An acceptor in a spherical valence band without spin–orbit coupling in an exchange field

The Luttinger parameters are γ₁ = 1 and γ₂ = γ₃ = 0.4. With spin-1 matrices J, in effective atomic units, H = 1.3p² − 1.2(p·J)² − 0.05J_z − 1/r. Enclose E, the lowest level with F_z = L_z + J_z = 2 and odd parity, in the 3D continuum.

Bounds are rounded outwards (lower ones down, upper ones up). Gaps and percentages come from the printed numbers.

The bands' inverse masses are 0.2 and 2.6. At p = 0 the states J_z = 1, 0, −1 have energies −0.05, 0 and 0.05, so the lowest edge is E₀ = −0.05. The kinetic energy is ½p·Gp for a 9×9 matrix G, whose symmetric choice has eigenvalues −1 (×3), 1.4 (×5) and 5. The momenta commute, so 1.2iε_abc J_c can be added to G_ab for free, which makes them 0.2 (×8) and 7.4.

The kinetic energy is at least 0.1p², and the sector's lowest Coulomb level has n = 2, so E ≥ −1/(2·0.2·2²) − 0.05 ≥ −0.6750. From above, the trial function r e^(−λr) with nℓ, m, spin = 2p, 1, 1 has ⟨H⟩ = 0.58λ² − 0.5λ − 0.05, and λ = 0.43 gives E ≤ −0.1577.

To prove E ≥ ε, show that H − ε has no negative eigenvalue. For a share t of the kinetic energy, write H − ε = [t(p² + λ²)/2 − 1/r] + W. The bracket is diagonal in the Sturmians, which are Coulomb functions with the common exponent λ and ⟨1/r⟩ = 1. Its entries are tλn − 1, with n = radial nodes + ℓ + 1, so only the first few are negative. W is a sum of squares ‖Xψ‖². Projecting each Xψ on a few Sturmians can only lower it, and leaves a finite matrix (Bazley–Fox).

Take t = 0.19, λ = 2.15 and ε = −0.4892, so that W = ½p·(G − 0.19)p + diag(0.0000625, 0.0500625, 0.1000625). Drop the last term, which is positive. Let c₁ to c₆ be ψ's coefficients on (nℓ, m, spin) = (2p, 1, 1), (3p, 1, 1), (4p, 1, 1), (4f, 3, −1), (4f, 2, 0), (4f, 1, 1). The bracket is nonnegative on all others, and on these it gives
  −0.183c₁² + 0.2255c₂² + 0.634c₃² + 0.634c₄² + 0.634c₅² + 0.634c₆².
Projected on n ≤ 3, the term in p·(G − t)p adds
  1.739(c₁ + 0.002060c₂ − 0.3149c₃ + (135/91)c₄ − (45√3/91)c₅ + (9√15/91)c₆)²
  + 0.01074(c₂ + (√10/5)c₃ − (48/97)c₄ + (16√3/97)c₅ − 0.1278c₆)²
  + 0.005375(c₃)²
  + 0.05602(c₄ − 0.4112c₅ + 0.1839c₆)²
  + 0.01995(c₅ − 0.08580c₆)²
  + 0.01674(c₆)².
The sum has the diagonal 1.56, 0.236, 0.816, 4.52, 1.94, 0.908. Eliminating c₆ down to c₁ gives the pivots 0.908, 1.57, 1.79, 0.663, 0.236, 0.015. With no negative pivots, E ≥ −0.4892.

Now every square is projected on n ≤ N + 1 and ℓ ≤ max ℓ + 1. The upper bound is Rayleigh–Ritz's on n ≤ N, with its own λ, and both are checked in interval arithmetic.
N | max ℓ | functions | λ | t | lower | upper | gap/binding | seconds, given λ
2 | 1 | 1 | 2.1 | 0.193 | −0.479 | −0.15 | 0.85 | 0.08
3 | 2 | 2 | 2 | 0.198 | −0.450 | −0.15 | 0.77 | 0.1
4 | 3 | 6 | 2 | 0.194 | −0.4401 | −0.4287 | 0.029 | 0.1
6 | 5 | 17 | 2 | 0.194 | −0.43804 | −0.4361 | 0.0050 | 0.2
8 | 6 | 31 | 2 | 0.193 | −0.43772 | −0.43721 | 0.0013 | 0.1
11 | 7 | 64 | 2 | 0.193 | −0.437604 | −0.437503 | 2.6e-4 | 0.1
15 | 8 | 104 | 2 | 0.19 | −0.437571 | −0.4375505 | 5.3e-5 | 0.2
21 | 9 | 200 | 2 | 0.19 | −0.4375603 | −0.43755699 | 8.5e-6 | 0.3
29 | 11 | 358 | 2 | 0.19 | −0.43755817 | −0.43755748 | 1.8e-6 | 0.5
41 | 14 | 634 | 2 | 0.19 | −0.43755768 | −0.43755755 | 3.4e-7 | 2
The binding energy obeys 0.38755755 ≤ E₀ − E ≤ 0.38755768, and relative gaps use its lower end. The earlier lower bounds fall short of the best upper one by 61% (heaviest mass) and 13% (the worked projection).

Keeping only the lowest angular momenta, at N = 15 and the same λ, with t searched afresh:
max ℓ | its weight in ψ at N = 41 (uncertified) | lower | upper
1 | 0.68443 | −0.474 | −0.15
3 | 0.31556 | −0.437571 | −0.4375481
5 | 3.5e-6 | −0.437571 | −0.4375505

The best Ritz function's moments (uncertified), with the first trial's in brackets, are ⟨1/r⟩ ≈ 0.824 (0.215), ⟨r⟩ ≈ 1.61 (5.81), ⟨p²⟩ ≈ 3.92 (0.185), ⟨J_z⟩ ≈ 0.509 (1.00) and ⟨J_z²⟩ ≈ 0.909 (1.00).

Varying the coefficient of −J_z:
coefficient of −J_z | E₀ | binding at least | at most
0 | 0 | 0.41344 | 0.41346
0.025 | −0.025 | 0.40015 | 0.40018
0.05 | −0.05 | 0.38755 | 0.38756
0.1 | −0.1 | 0.36419 | 0.36422
0.2 | −0.2 | 0.32384 | 0.32387

The sector's lowest level of H + gJ_z is concave in g, and its slope is the mean ⟨J_z⟩. So the chords between lower bounds at ±g and E ≤ −0.43755755 enclose that mean.
g | lower at g | lower at −g | mean ≥ | ≤
0.01 | −0.43252052 | −0.44269588 | 0.503 | 0.514
0.002 | −0.43654207 | −0.43857733 | 0.5077 | 0.5099
0.0002 | −0.43745594 | −0.43765946 | 0.5080 | 0.5096